Weighted cluster bounds for the Hubbard model on a two-dimensional net with hexagons, 8-rings and four sites per cell at n = 3/4

Spin-½ electrons move on an infinite two-dimensional lattice with sites A, B, C and D in each cell. Each cell's bonds, with the far end's cell offset in brackets, are of three types:
  α: A–B, A–D, B–C(1,1), C–D(1,1)
  β: A–C
  γ: C–A(0,1)
Coordination numbers are 4 for A and C, and 2 for B and D.

  H = −Σ_bonds t T_ij + Σ_sites U d_i,

with T_ij = Σ_σ (c†_iσ c_jσ + h.c.), n_i = n_i↑ + n_i↓ and d_i = n_i↑ n_i↓. Here t = 1 and U = 4. There are n = 3/4 electrons per site, or 3 per cell, and e is the ground-state energy per site. How well do clusters of 2 to 8 sites, and stars, bound e from below?

Bounds are rounded outwards (lower ones down, upper ones up), and levels are rounded down unless marked “about”. Unless stated otherwise, gaps and percentages come from the printed numbers.

Single bonds. Sharing each site's terms equally among its bonds writes H − μ Σ n_i, with μ = −1.2, as a sum of two-site operators h.
  α, 4 per cell (1 = A, 2 = B): h = −T_12 + d_1 + 2 d_2 + 0.3 n_1 + 0.6 n_2. With N = 0 to 4 electrons the lowest levels are 0, 0.45 − 0.05√409 ≥ −0.5612, −0.5587, 2.85 − 0.05√569 ≥ 1.6573 and 4.8.
  β, 1 per cell (1 = A, 2 = C): h = −T_12 + (d_1 + d_2) + 0.3(n_1 + n_2). The levels are 0, −0.7, 1.1 − 0.5√17 ≥ −0.9616, 0.9 and 3.2.
  γ, 1 per cell (1 = C, 2 = A): the same h as β.
A cell has ⟨Σ n_i⟩ = 3, so e ≥ [4 × (−0.5612) − 0.9616 − 0.9616 − 1.2 × 3]/4 = −1.9420.

Stars. Give each site its own terms, with μ = 0.5, and half of each of its bonds. Its neighbours then enter through a single orbital 2, with hopping ½√(Σt²).
  A and C: Σt² = 4 × 1², so h = −T_12 + 4 d_1 − 0.5 n_1, with lowest levels 0, −0.25 − 0.25√17 ≥ −1.2808, −1.9374, 1.25 − 0.25√65 ≥ −0.7656 and 3 for N = 0 to 4.
  B and D: Σt² = 2 × 1², so h = −√0.5 T_12 + 4 d_1 − 0.5 n_1, with lowest levels 0, −1, −1.4268, 1.25 − 0.25√57 ≥ −0.6375 and 3 for N = 0 to 4.
So e ≥ [2 × (−1.9374) + 2 × (−1.4268) + 0.5 × 3]/4 = −1.3071.

Upper bounds come from trial states. Uncorrelated sites, filled at random so as to minimize just the on-site terms, have energy 0. A Hartree–Fock state (local spins up to 0.29, a net spin of 0.08 per site) gives e ≤ −0.8533. Separate strips holding 11/12 of the bonds, in matrix-product states of bond dimension 120, give e ≤ −0.8903. A gap is the distance from a lower bound to −0.8903, relative to the energy 0.8903 gained over the uncorrelated sites.

Anderson's clusters. Averaging a ground state over the lattice's symmetries keeps its energy and gives equivalent terms equal means. The equivalent sites are A ~ C and B ~ D. So if a cluster operator h has the same total coefficient, for each type of term, as one cell of H − μ Σ n_i, then 4e − 3μ = ⟨h⟩, which is at least the lowest level λ of h over all sectors of particle number and Sᶻ. Each bound has its own best μ, and a cluster's means refer to a mixture of the lowest states of h with the right density. Several clusters (I, II, …) may share h, and then their λ add. In equal sharing, each of them counts once for every symmetric copy that it has per cell. The table gives the lower bound on e when each total is shared equally, and when the shares are optimized. Sites are named by position, so B10 is site B of cell (1,0).
row | sites | shape | bonds | largest sector | equal weights | optimized | gap | seconds
(a) | A00 B00 C00; A00 C00 A01 | path; path | 1α 1β; 1β 1γ | 9 | −1.9926 | −1.7388 | 95% | 0.1
(b) | A00 B00 C00; B00 C11 A12 | path; path | 1α 1β; 1α 1γ | 9 | −1.7574 | −1.6600 | 86% | 0.1
(c) | A00 B00 C00 A01 | path | 1α 1β 1γ | 36 | −1.8260 | −1.6520 | 86% | 0.1
(d) | A00 C00 A01 D11 | star | 1α 1β 1γ | 36 | −1.6958 | −1.5173 | 70% | 0.1
(e) | A00 B00 C00 A01 D11 | tree | 2α 1β 1γ | 100 | −1.5816 | −1.4797 | 66% | 0.2
(f) | B00 A11 C11 A12 D22 | star | 2α 1β 1γ | 100 | −1.3172 | −1.1808 | 33% | 0.2
(g) | A00 B00 C00 D00 A01 D11 | tree | 3α 1β 1γ | 400 | −1.4107 | −1.3795 | 55% | 0.4
(h) | A00 B00 A11 C11 A12 D22 | tree | 3α 1β 1γ | 400 | −1.3264 | −1.1451 | 29% | 1
(i) | A00 B00 C00 A01 A11 C11 D11 | 6-ring, one dangling site | 4α 2β 1γ | 1225 | −1.3606 | −1.2952 | 45% | 2
(j) | A00 B00 A11 C11 A12 A22 D22 | tree | 4α 1β 1γ | 1225 | −1.3222 | −1.1360 | 28% | 1
(k) | A00 B00 C00 A01 A11 C11 D11 A12 | 6-ring, two dangling sites | 4α 2β 2γ | 4900 | −1.3287 | −1.2690 | 43% | 8
With equal weights (c), (g), (h), (i), (j) and (k) each lose to some smaller cluster. Optimized, (f) with 5 sites beats every equal-weight row. At equal size, optimized (j) beats (i) despite having fewer bonds.

Number the sites as listed, from 1. Row (a) has bonds α 12, β 13 in I and β 12, γ 23 in II. Its optimized weights, at μ = −0.49, round to
  h on I = −4 T_12 − 0.62 T_13 + 4.9 d_1 + 0.36 d_3 + 8 d_2 + 1.2 n_1 − 0.36 n_3 + 0.98 n_2.
  h on II = −0.38 T_12 − T_23 + 0.21 d_1 + 1.55 d_2 + 0.98 d_3 − 0.16 n_1 + 0.15 n_2 + 0.15 n_3.
With 0, 1, 2, … electrons the lowest levels are about 0.00, −2.98, −3.968, −3.968, −3.67, 5.10, 16.90 on I; 0.00, −0.95, −1.517, −1.517, −1.37, 0.53, 3.02 on II. The proved minima give e ≥ [−3.9683 − 1.5175 − 0.49 × 3]/4 ≥ −1.7390. A separate certificate, not shown, has less rounded coefficients, and its own minima over all particle numbers give −1.7388.

Row (f) has bonds α 13 35, β 23, γ 34. Its optimized weights, at μ = 0.63, round to
  h = −4(T_13 + T_35)/2 − T_23 − T_34 + 0.1 d_2 + 7.8 d_3 + 0.1 d_4 + 8(d_1 + d_5)/2 + 0.05 n_2 − 1.35 n_3 + 0.04 n_4 − 1.26(n_1 + n_5)/2.
The levels are about 0.00, −4.12, −6.618, −6.615, −6.613, −6.51, −6.38, −5.73, −2.97, 2.65, 10.96. The proved minimum gives e ≥ [−6.6180 + 0.63 × 3]/4 = −1.1820. A separate certificate with less rounded coefficients gives −1.1808.

Row (h) has bonds α 12 24 46, β 34, γ 45. Its optimized weights, at μ = 0.46, round to
  h = −0.49 T_12 − 1.96 T_24 − 1.55 T_46 − T_34 − T_45 + 0.45 d_1 + 0.03 d_3 + 7.49 d_4 + 0.03 d_5 + 5.25 d_2 + 2.75 d_6 + 0.06 n_1 − 0.01 n_3 − 0.97 n_4 − 0.54 n_2 − 0.38 n_6.
The levels are about 0.00, −3.58, −5.71, −5.957, −5.963, −5.961, −5.952, −5.930, −5.44, −4.36, −1.79, 4.06, 12.32. The proved minimum gives e ≥ [−5.9632 + 0.46 × 3]/4 = −1.1458. A separate certificate with less rounded coefficients gives −1.1451.

Row (j) has bonds α 12 24 47 67, β 34, γ 45. In its certificate, at μ = 0.45, h is the sum over rows of the coefficient times the average of the operators.
operators | equal share | mean at equal shares (uncertified) | optimized coefficient, rounded
T_ij on α bonds, total −4:
  T_12, T_67 | 1/2 | 1.41 | −0.62
  T_24, T_47 | 1/2 | 0.71 | −3.38
d_i on A and C, total 8:
  d_1, d_6 | 2/5 | 0.13 | 0.69
  d_3 | 1/5 | 0.02 | 0.08
  d_4 | 1/5 | 0.17 | 7.16
  d_5 | 1/5 | 0.02 | 0.07
n_i on A and C, total −0.9:
  n_1, n_6 | 2/5 | 0.94 | 0.03
  n_3 | 1/5 | 0.50 | −0.01
  n_4 | 1/5 | 0.89 | −0.91
  n_5 | 1/5 | 0.50 | −0.01
The terms that leave no choice add −T_34 − T_45 + 8(d_2 + d_7)/2 − 0.9(n_2 + n_7)/2.
The levels are about 0.00, −3.43, −5.51, −5.76, −5.896, −5.893, −5.893, −5.873, −5.82, −5.38, −4.91, −3.85, −0.84, 4.56, 12.40. The proved minimum gives e ≥ [−5.8957 + 0.45 × 3]/4 ≥ −1.1365. A separate certificate with less rounded coefficients gives −1.1360. Equal weights let ⟨T_12⟩ exceed ⟨T_24⟩ by 0.70, and the optimum brings both to about 0.97.

Reweighting (j) gains 0.1862, or 43% of its gap at equal weights. By the unrounded bounds of separate runs, reweighting only T_ij gives 52% of that gain, only d_i gives 30% and only n_i gives 22%. Reweighting all but T_ij gives 36%, all but d_i gives 57% and all but n_i gives 92%.

The gap 0.2457 of (j) splits among the terms of H by the difference of their uncertified means:
term | coefficient per site | mean in the bound | in the best trial state | part of the gap
T_ij on α bonds | −1 | 0.969 | 0.791 | 0.178
T_ij on β bonds | −0.25 | 0.821 | 0.927 | −0.027
T_ij on γ bonds | −0.25 | 0.820 | 0.351 | 0.117
d_i on A and C | 2 | 0.081 | 0.080 | −0.002
d_i on B and D | 2 | 0.040 | 0.030 | −0.020

Result: −1.1360 ≤ e ≤ −0.8903, a gap of 28%. The lower bound comes from the separate certificate for row (j). The best mean-field energy found, −0.8533, is too high by 0.0370 to 0.2827.